Partition function of an Ising antiferromagnet on the Möbius–Kantor graph

Spins σ = ±1 on sites a to p have H = −ΣJσσ′ over 24 bonds.
J = −1: ab, bc, ch, de, do, ef, ej, fg, hi, jk, kp, lm, mn, no
J = −2: af, ap, bm, cd, gh, gl, ij, in, kl, op
Bound ln Z at kT = 3.

Bounds are rounded outwards (lower ones down, upper ones up), and the gaps between them come from the printed numbers.

As a trial state, keep only the tree af, ap, bm, cd, ch, ej, gh, gl, ij, in, jk, kl, kp, lm, op. Correlations multiply along it, with t₁ = tanh(1/3) = 0.3215 and t₂ = tanh(2/3) = 0.5828, so the other bonds' J⟨σσ⟩ are: ab via pklm, t₁²t₂³; bc via mlgh, t₁²t₂³; de via chglkj, t₁³t₂⁴; do via chglkp, t₁²t₂⁵; ef via jkpa, t₁³t₂²; fg via apkl, t₁t₂⁴; hi via glkj, t₁t₂⁴; mn via lkji, t₁²t₂³; no via ijkp, t₁²t₂³. Gibbs–Bogoliubov adds (t₁³t₂² + 4t₁²t₂³ + 2t₁t₂⁴ + t₁³t₂⁴ + t₁²t₂⁵)/T to 16 ln 2 + 10 ln cosh(2/3) + 5 ln cosh(1/3), so ln Z ≥ 13.497. Retuning the tree's correlations gives 13.524, with kp moving most, to −0.46.

If a random tree contains each bond with probability ρ, then H is the mean of tree models with couplings J/ρ, and convexity bounds ln Z from above. With the two trees
ab, af, bc, bm, cd, de, ej, fg, gh, ij, jk, kl, kp, mn, no
af, ap, bm, cd, ch, do, ef, gh, gl, hi, ij, in, kl, lm, op
equally likely, ln Z ≤ 16 ln 2 + 13 ln cosh(2/3) + 2 ln cosh(4/3) ≤ 15.203. Weighting all spanning trees by Π|J| makes ρ = |J| times the effective resistance: it runs from about 0.53 on kp to about 0.75 on bm. The unrounded values give 15.120.

Any n sites can hold Σρ ≤ n − 1, and within that limit the best ρ evens out |J|/ρ. The densest part is the whole graph, with Σ|J| = 34 for 15 tree bonds. So ln Z ≤ 16 ln 2 + 15 ln cosh(34/45) ≤ 15.018, whatever the signs.

Splitting Z by the relative signs of some spins merges them into one, which feels the sum of their fields. Each line bounds one branch's ln Z with its own best ρ, after any constant ΣJσσ′/T among the merged spins.
a = o: field −b − d − 2f − n − 4p; 15 ln 2 + ln cosh(4/3) + 13 ln cosh(10/13) ≤ 14.6223
a = −o: field −b + d − 2f + n; 15 ln 2 + 13 ln cosh(29/39) + ln cosh(1/3) ≤ 13.7565
a = o = m: field −3b − d − 2f − l − 2n − 4p; 14 ln 2 + ln cosh(4/3) + ln cosh(1) + 11 ln cosh(9/11) ≤ 14.1774
a = o = −m: field b − d − 2f + l − 4p; 14 ln 2 + ln cosh(4/3) + 4 ln cosh(3/4) + 6 ln cosh(13/18) + 2 ln cosh(2/3) ≤ 13.3046
a = −o = m: field −3b + d − 2f − l; 14 ln 2 + ln cosh(1) + 10 ln cosh(11/15) + ln cosh(2/3) + ln cosh(1/3) ≤ 12.8776
a = −o = −m: field b + d − 2f + l + 2n; 14 ln 2 + 11 ln cosh(25/33) + ln cosh(2/3) + ln cosh(1/3) ≤ 12.8602
The table sums Z over these branches and those of further splits, giving each its own retuned tree for the lower bound. The spins are picked greedily for the upper bound, in an untimed search. Gaps are relative to ln Z − 16 ln 2, which by enumeration is 3.006.
spins merged | ln Z ≥ | ln Z ≤ | gap | time
ao | 13.556 | 14.974 | 47% | 0.2 s
aom | 13.724 | 14.850 | 37% | 0.3 s
aomg | 13.841 | 14.738 | 30% | 0.5 s
aomgc | 13.919 | 14.509 | 20% | 0.9 s
aomgck | 13.963 | 14.443 | 16% | 1 s
aomgcke | 14.035 | 14.252 | 7.2% | 2 s
aomgckei | 14.095 | 14.096 | 0.033% | 0.5 s

Of 24 rings of 6 bonds, none is frustrated. Enumeration gives the levels −34 (×2), −28 (×2), −26 (×24), −24 (×32), … and ln Z = 14.096. Bethe's choice ρ = 1 gives 13.929, which the bounds already show to be too low. At other temperatures, without branching, ln Z is bounded as follows.
T | tree ≥ | exact | reweighted ≤
12 | 11.24 | 11.28 | 11.36
6 | 11.70 | 11.83 | 12.14
3/2 | 23.41 | 23.47 | 24.08
3/4 | 46.02 | 46.03 | 46.07